A wire network of six cells at flux 1/3 per square

1 2 3 4
5 6 6 4

Equal digits mark the unit squares of one cell, and thin wires follow the cells' outlines. With f = 1/3 flux quanta per square, bound the lowest eigenvalue λ of (−i d/ds − a)², where a is the vector potential along a wire and junctions are Kirchhoff. In a superconductor, λ sets the Little–Parks shift of Tc.

Bounds are rounded outwards (lower ones down, upper ones up). Percentages come from the printed bounds.

From the picture's lower left corner, the junctions are at A(1, 2), B(2, 2), C(3, 2), D(0, 1), E(1, 1), F(2, 1), G(3, 1), H(1, 0), I(3, 0). A ring of length P whose flux is δ from an integer costs at least (2πδ/P)². Share out each wire's kinetic energy among rings:

cells enclosed | wires | P | flux | level | share | share×level ≥
3 | BC BF CG FG | 4 | 1/3 | π²/36 | 1/2 | 0.1370
4 | CG CI GI | 6 | 2/3 | π²/81 | 1/2 | 0.0609
6 | EF EH FG GI HI | 6 | 2/3 | π²/81 | 1/2 | 0.0609
1, 2 | AB AD BF DE EF | 6 | 2/3 | π²/81 | 1/2 | 0.0609
1, 5 | AD AE DH EH | 6 | 2/3 | π²/81 | 1/2 | 0.0609
2, 3, 4, 5, 6 | AB AE BC CI DE DH HI | 12 | 7/3 | π²/324 | 1/2 | 0.0152

No wire's shares may exceed 1 in all, and each wire collects share×level from every ring through it. The phase θ is for later.

wire | cells beside it | ℓ | θ = 2πf∫x dy | share used | cost per probability
AB | 2 | 1 | 0 | 1 | 0.0609 + 0.0152 = 0.0761
AD | 1 | 2 | 0 | 1 | 0.0609 + 0.0609 = 0.1218
AE | 1, 2 | 1 | −2π/3 | 1 | 0.0609 + 0.0152 = 0.0761
BC | 3 | 1 | 0 | 1 | 0.1370 + 0.0152 = 0.1522
BF | 2, 3 | 1 | −4π/3 | 1 | 0.1370 + 0.0609 = 0.1979
CG | 3, 4 | 1 | −2π | 1 | 0.1370 + 0.0609 = 0.1979
CI | 4 | 4 | −16π/3 | 1 | 0.0609 + 0.0152 = 0.0761
DE | 1, 5 | 1 | 0 | 1 | 0.0609 + 0.0152 = 0.0761
DH | 5 | 2 | 0 | 1 | 0.0609 + 0.0152 = 0.0761
EF | 2, 6 | 1 | 0 | 1 | 0.0609 + 0.0609 = 0.1218
EH | 5, 6 | 1 | −2π/3 | 1 | 0.0609 + 0.0609 = 0.1218
FG | 3, 6 | 1 | 0 | 1 | 0.1370 + 0.0609 = 0.1979
GI | 4, 6 | 1 | −2π | 1 | 0.0609 + 0.0609 = 0.1218
HI | 6 | 2 | 0 | 1 | 0.0609 + 0.0152 = 0.0761

The cheapest wire bounds the whole, so λ ≥ 0.0761, set by AB, AE, CI, DE, DH and HI. From above, London's trial state has constant modulus. If its phase winds (1, 0, 0, 1, 0, 1) times around the cells, its loop currents 2πj obey Kirchhoff's equations, with lengths as resistances and winding − flux as the source:

4j₁ − j₂ − j₅ = 1 − 1/3
−j₁ + 4j₂ − j₃ − j₆ = −1/3
−j₂ + 4j₃ − j₄ − j₆ = −1/3
−j₃ + 6j₄ − j₆ = 1 − 2/3
−j₁ + 4j₅ − j₆ = −1/3
−j₂ − j₃ − j₄ − j₅ + 6j₆ = 1 − 2/3

Thus j ≈ (0.1422699, −0.0584450, −0.0772118, 0.0484361, −0.0391421, 0.0344951), and Σj×(right side) ≈ 0.1807566. Times 4π², over the total length 20, this gives λ ≤ 0.3568. The windings (0, 0, 0, 1, 0, 1) give the next-lowest value, 0.3745.

Solving on each wire gives an exact count. The levels below k² number Σ⌊kℓ/π⌋ plus the negative pivots of the Hermitian matrix with diagonal Σ cot kℓ and off-diagonals −Σexp(iθ)/sin kℓ.

Here every kℓ is below π, so only the pivots count.

k | pivots, A to I | count
0.4595 | 4.80, 5.00, 2.75, 3.12, 5.46, 4.03, 3.29, 2.35, 0.0018 | 0
0.4596 | 4.80, 5.00, 2.75, 3.12, 5.45, 4.03, 3.29, 2.35, −0.00011 | 1

The count gives 0.211140 ≤ λ ≤ 0.211233. The rings reach 36% of that upper bound, and London's exceeds it by 69%.

The three methods at this and other fields:

flux f | rings' bound, best shares | λ | London's bound | windings
1/12 | 0.0430 | 0.0742 to 0.0743 | 0.0768 | (0, 0, 0, 0, 0, 0)
1/6 | 0.0898 | 0.175 to 0.176 | 0.204 | (0, 0, 0, 0, 0, 1)
1/4 | 0.140 | 0.263 to 0.264 | 0.298 | (0, 0, 0, 1, 0, 1)
1/3 | 0.0793 | 0.211140 to 0.211233 | 0.357 | (1, 0, 0, 1, 0, 1)
5/12 | 0.0612 | 0.177 to 0.178 | 0.385 | (0, 1, 0, 1, 0, 1)
1/2 | 0.108 | 0.158 to 0.159 | 0.369 | (0, 1, 0, 1, 1, 1)